The equation of state of the t–J–V model on a branched chain with four sites per cell

Spin-½ electrons move on an infinite one-dimensional lattice with sites A, B, C and D in each cell, and the operators c are projected so that no site is doubly occupied. Each cell's bonds, with the far end's cell offset in brackets, are of four types:
  α: A–C
  β: A–D
  γ: B–D
  δ: D–D(1)
Coordination numbers are 2 for A, 1 for B and C, and 4 for D.

  H = Σ_bonds [−t T_ij + V n_i n_j + J(S_i·S_j − (1/4) n_i n_j)],

with T_ij = Σ_σ (c†_iσ c_jσ + h.c.), n_i = n_i↑ + n_i↓ and S_i the spin at i. Here t = 1, V = 3 and J = 0.4. Let e(n) be the ground-state energy per site at n electrons per site. What do bounds on it prove about the chemical potential, the charge gap at n = 3/4 and phase separation?

Bounds are rounded outwards (lower ones down, upper ones up), and the lines' intercepts down. Percentages come from the printed numbers.

Lower bounds come from Anderson's argument. In a symmetry-averaged state equivalent terms have equal means, so one cell of H − μ Σ n_i has the same mean as any cluster operator h with the same total coefficient for each type of term. That mean is at least the lowest level of h over all particle numbers. The coefficients are optimized on the sites A0 B0 C0 D0 D1, and then on D0 A1 B1 C1 D1 A2 B2 C2 D2 D3, there with T_ij and S_i·S_j allowed on further pairs, in 5 s a point. Sites are named by position, so B1 is site B of cell 1. Upper bounds are from matrix-product states of bond dimension up to 56. The gap between the two is given relative to the energy that the upper bound gains over uncorrelated sites, filled at random.

At n = 3/4, with sites numbered from 1 as listed, the coefficients on five sites, at μ = 4.9, round to
  h = −T_13 − T_14 − T_24 − T_45 + 0.4 S_1·S_3 + 0.4 S_1·S_4 + 0.4 S_2·S_4 + 0.4 S_4·S_5 + 2.9 n_1 n_3 + 2.9 n_1 n_4 + 2.9 n_2 n_4 + 2.9 n_4 n_5 − 4.9 n_1 − 4.9 n_2 − 4.9 n_3 − 4.54 n_4 − 0.36 n_5.
With 0, 1, 2, … electrons the lowest levels are about 0.00, −6.45, −11.54, −13.308, −13.308, −8.74. The proved minimum gives e ≥ [−13.3084 + 4.9 × 3]/4 = 0.3479.

The table's other lower bounds, including all those on 10 sites, come from separate certificates that are not shown. Unless stated otherwise, what follows uses the better lower bound in each row. Each certificate holds at every density, as a line of slope μ below e(n).
n | lower bound, 5 sites | lower bound, 10 sites | upper bound | uncorrelated sites | gap | the better bound's line
1/8 | −0.3469 | −0.2846 | −0.2682 | 0.0453 | 5.2% | −0.126 − 1.269n
1/4 | −0.4773 | −0.4081 | −0.3993 | 0.1813 | 1.5% | −0.2434 − 0.659n
3/8 | −0.5325 | −0.4474 | −0.4333 | 0.4078 | 1.7% | −0.4459 − 0.004n
1/2 | −0.4678 | −0.4312 | −0.4289 | 0.7250 | 0.20% | −0.9932 + 1.124n
5/8 | −0.1648 | −0.0589 | −0.0415 | 1.1328 | 1.5% | −2.3071 + 3.597n
3/4 | 0.3479 | 0.4021 | 0.4064 | 1.6313 | 0.35% | −3.0112 + 4.551n
7/8 | 1.0561 | 1.2040 | 1.2297 | 2.2203 | 2.6% | −7.1015 + 9.492n
Exactly, e(0) = 0.

Since e is convex, its slopes on either side of n lie between those of any chords to a lower and a higher density. The best chords give:
  n = 1/8: μ ≥ (−0.2846 − 0)/0.125 ≥ −2.28 and μ ≤ (−0.3993 + 0.2846)/0.125 ≤ −0.91
  n = 1/4: μ ≥ (−0.4081 + 0.2682)/0.125 ≥ −1.12 and μ ≤ (−0.4333 + 0.4081)/0.125 ≤ −0.20
  n = 3/8: μ ≥ (−0.4474 + 0.3993)/0.125 ≥ −0.39 and μ ≤ (−0.4289 + 0.4474)/0.125 ≤ 0.15
  n = 1/2: μ ≥ (−0.4312 + 0.4333)/0.125 ≥ 0.01 and μ ≤ (−0.0415 + 0.4312)/0.125 ≤ 3.12
  n = 5/8: μ ≥ (−0.0589 + 0.4289)/0.125 ≥ 2.96 and μ ≤ (0.4064 + 0.0589)/0.125 ≤ 3.73
  n = 3/4: μ ≥ (0.4021 + 0.0415)/0.125 ≥ 3.54 and μ ≤ (1.2297 − 0.4021)/0.125 ≤ 6.63
  n = 7/8: μ ≥ (1.2040 − 0.4064)/0.125 ≥ 6.38
The charge gap at n = 3/4, the jump of the slope, is at most 6.63 − 3.54 = 3.09. Chords cannot show that it is positive.

If two densities coexist, e is linear between them. That rules out these pairs, and any that enclose them:
  0 and 1/4: mixed with weights 1/2 and 1/2, they have energy at least −0.2041, but e(1/8) ≤ −0.2682;
  1/8 and 3/8: mixed with weights 1/2 and 1/2, they have energy at least −0.3660, but e(1/4) ≤ −0.3993;
  1/4 and 1/2: mixed with weights 1/2 and 1/2, they have energy at least −0.4197, but e(3/8) ≤ −0.4333;
  3/8 and 5/8: mixed with weights 1/2 and 1/2, they have energy at least −0.2532, but e(1/2) ≤ −0.4289;
  1/2 and 3/4: mixed with weights 1/2 and 1/2, they have energy at least −0.0146, but e(5/8) ≤ −0.0415;
  5/8 and 7/8: mixed with weights 1/2 and 1/2, they have energy at least 0.5725, but e(3/4) ≤ 0.4064.

At a given μ the density minimizes e − μn. A line a + sn and a trial value Φ of e − μn then require a + (s − μ)n ≤ Φ.
  At μ = 1 the state with n = 1/2 reaches −0.9289, so n ≥ (−0.9289 + 0.4459)/(−0.004 − 1) ≥ 0.48 and n ≤ (−0.9289 + 0.9932)/(1.124 − 1) ≤ 0.52.
  At μ = 3 the state with n = 1/2 reaches −1.9289, so n ≥ (−1.9289 + 0.9932)/(1.124 − 3) ≥ 0.49 and n ≤ (−1.9289 + 2.3071)/(3.597 − 3) ≤ 0.64.
  At μ = 5 the state with n = 3/4 reaches −3.3436, so n ≥ (−3.3436 + 3.0112)/(4.551 − 5) ≥ 0.74 and n ≤ (−3.3436 + 7.1015)/(9.492 − 5) ≤ 0.84.
  At μ = 7.5 the state with n = 7/8 reaches −5.3328, so n ≥ (−5.3328 + 3.0112)/(4.551 − 7.5) ≥ 0.78 and n ≤ (−5.3328 + 7.1015)/(9.492 − 7.5) ≤ 0.89.